Ground-state bootstrap of two coupled Kerr oscillators

Bosonic modes a and b have, with no cut-off on the number of quanta,
  H = a†²a² + b†²b² − 4b†b − (a†b† + ab).
Bound its lowest eigenvalue E₀ on both sides.

Bounds, including derived ones, are rounded outwards (lower ones down, upper ones up). Widths and growth factors come from the printed numbers.

H conserves a†a − b†b. Means are taken in a ground state, averaged over all phase rotations that fix H and complex conjugation, so they are real. The equations of motion are
  [a, H] = 2a†a² − b†
  [b, H] = 2b†b² − a† − 4b
Stationarity, ⟨[O, H]⟩ = 0, gives
  O = ab: 2⟨a†a²b⟩ + 2⟨b†ab²⟩ − ⟨a†a⟩ − 4⟨ab⟩ − ⟨b†b⟩ − 1 = 0
No operator lowers the ground energy, so ⟨O†[H, O]⟩ ≥ 0:
  O = a: −2⟨a†²a²⟩ + ⟨ab⟩ ≥ 0
  O = a†: 2⟨a†²a²⟩ + 4⟨a†a⟩ − ⟨ab⟩ ≥ 0
  O = b: −2⟨b†²b²⟩ + ⟨ab⟩ + 4⟨b†b⟩ ≥ 0
  O = b†: 2⟨b†²b²⟩ − ⟨ab⟩ − 4 ≥ 0
  O = a†a: ⟨ab⟩ ≥ 0
  O = a†b: 2⟨a†²b†a²b⟩ − 2⟨a†b†²ab²⟩ + ⟨a†a²b⟩ + 8⟨a†b†ab⟩ − ⟨b†ab²⟩ − 2⟨b†²b²⟩ + 2⟨ab⟩ + 4⟨b†b⟩ ≥ 0

For a short certificate, H equals −8.75 + Σ v†Gv, where the positive pivots of G's Gaussian elimination show that it is a sum of squares:
  v = (ab, b†b, a†a, a†b†, 1), G = [0.3039, 0.19808, 0.28262, −0.06467, −1.267; 0.19808, 0.991019, −0.245575, −0.1613, −2.5294965; 0.28262, −0.245575, 0.4979, −0.00582, −0.342575; −0.06467, −0.1613, −0.00582, 0.03205, 0.50768; −1.267, −2.5294965, −0.342575, 0.50768, 8.699988], pivots ≈ 0.30, 0.86, 0.021, 5.7×10⁻⁴, 0.040
    v†Gv = 0.4979a†²a² + 0.2768(a†²b†a + a†a²b) − 0.06467(a†²b†² + a²b²) − 0.1552a†b†ab + 0.03678(a†b†²b + b†ab²) + 0.991019b†²b² − 0.1552a†a − 0.92644(a†b† + ab) − 4.035924b†b + 8.732038
  v = (a², b†a, b†²), G = [0.5021, −0.2768, 0.06467; −0.2768, 0.1552, −0.03678; 0.06467, −0.03678, 0.008981], pivots ≈ 0.50, 0.0026, 1.6×10⁻⁴
    v†Gv = 0.5021a†²a² − 0.2768(a†²b†a + a†a²b) + 0.06467(a†²b†² + a²b²) + 0.1552a†b†ab − 0.03678(a†b†²b + b†ab²) + 0.008981b†²b² + 0.1552a†a − 0.07356(a†b† + ab) + 0.035924b†b + 0.017962
So E₀ ≥ −8.75.

By themselves, squares O†O with O above degree 2 add nothing, since their leading terms can't cancel. They count in the rows that impose both ⟨O†O⟩ ≥ 0 and ⟨O†[H, O]⟩ ≥ 0. The table has the least and greatest ⟨H⟩ that the constraints allow, for all O up to a degree, from exactly checked semidefinite duals. The width between them is relative to 2.62, the best upper bound's gain over the best coherent state, whose energy is about −5.984.

constraints | free moments | lower | upper | width | seconds
squares only | 9 | −8.699 | none | — | 0.04
both, degree 2 | 14 | −8.699 | −3.05 | 2.2 | 0.09
both, degree 3 | 23 | −8.679 | −8.22 | 0.18 | 0.2
both, degree 4 | 34 | −8.6143 | −8.50 | 0.044 | 0.5
both, degree 5 | 47 | −8.60445888 | −8.60445872 | 6.1×10⁻⁸ | 2

A trial state with 30 oscillator states a mode gives E₀ ≤ −8.60445887. With constraints left out at degree 4, each bound's distance from the opposite end of the best interval, [−8.60445888, −8.60445887], grows by the factor in brackets:

restriction | lower | upper
O above degree 2 only annihilates | −8.694 (×9.1) | −5.69 (×28)
O above degree 2 has at most one creation operator | −8.672 (×6.9) | −8.07 (×5.1)
no O above degree 2 mixes modes | −8.677 (×7.4) | −6.84 (×17)
⟨O†[H, O]⟩ ≥ 0 only to degree 3, stationarity kept | −8.616 (×1.2) | −8.50 (×1.0)
⟨O†O⟩ only to degree 3 | −8.662 (×5.8) | −8.42 (×1.8)

With ⟨H⟩ at most the trial state's energy, the constraints bound other means, beside uncertified values.

mean of | certified at degree 4 | an optimum with squares only
a†a | [0.92, 1.05] | 1.08
b†b | [2.78, 2.93] | 2.76
a†²a² | [0.38, 0.53] | 0.55
a†b† + ab | [3.372, 3.446] | 3.46
a†b†ab | [3.15, 3.35] | 3.39

The best coherent state, rounded to a = 0.9 and b = 1.5, gives E₀ ≤ −5.981. On the Fock states |0, 2⟩, |1, 3⟩, |2, 4⟩, |3, 5⟩, |4, 6⟩,
  H = [−6, −√3, 0, 0, 0; −√3, −6, −2√2, 0, 0; 0, −2√2, −2, −√15, 0; 0, 0, −√15, 6, −2√6; 0, 0, 0, −2√6, 18],
and the vector (0.67, 1, 0.51, 0.15, 0.03) gives E₀ ≤ −8.60367. The ratio ⟨a†²a²⟩/⟨a†a⟩² is in [0.34, 0.63], so the number distribution is narrower than Poisson's. The covariance of a†a and b†b is positive, in [0.07, 0.80].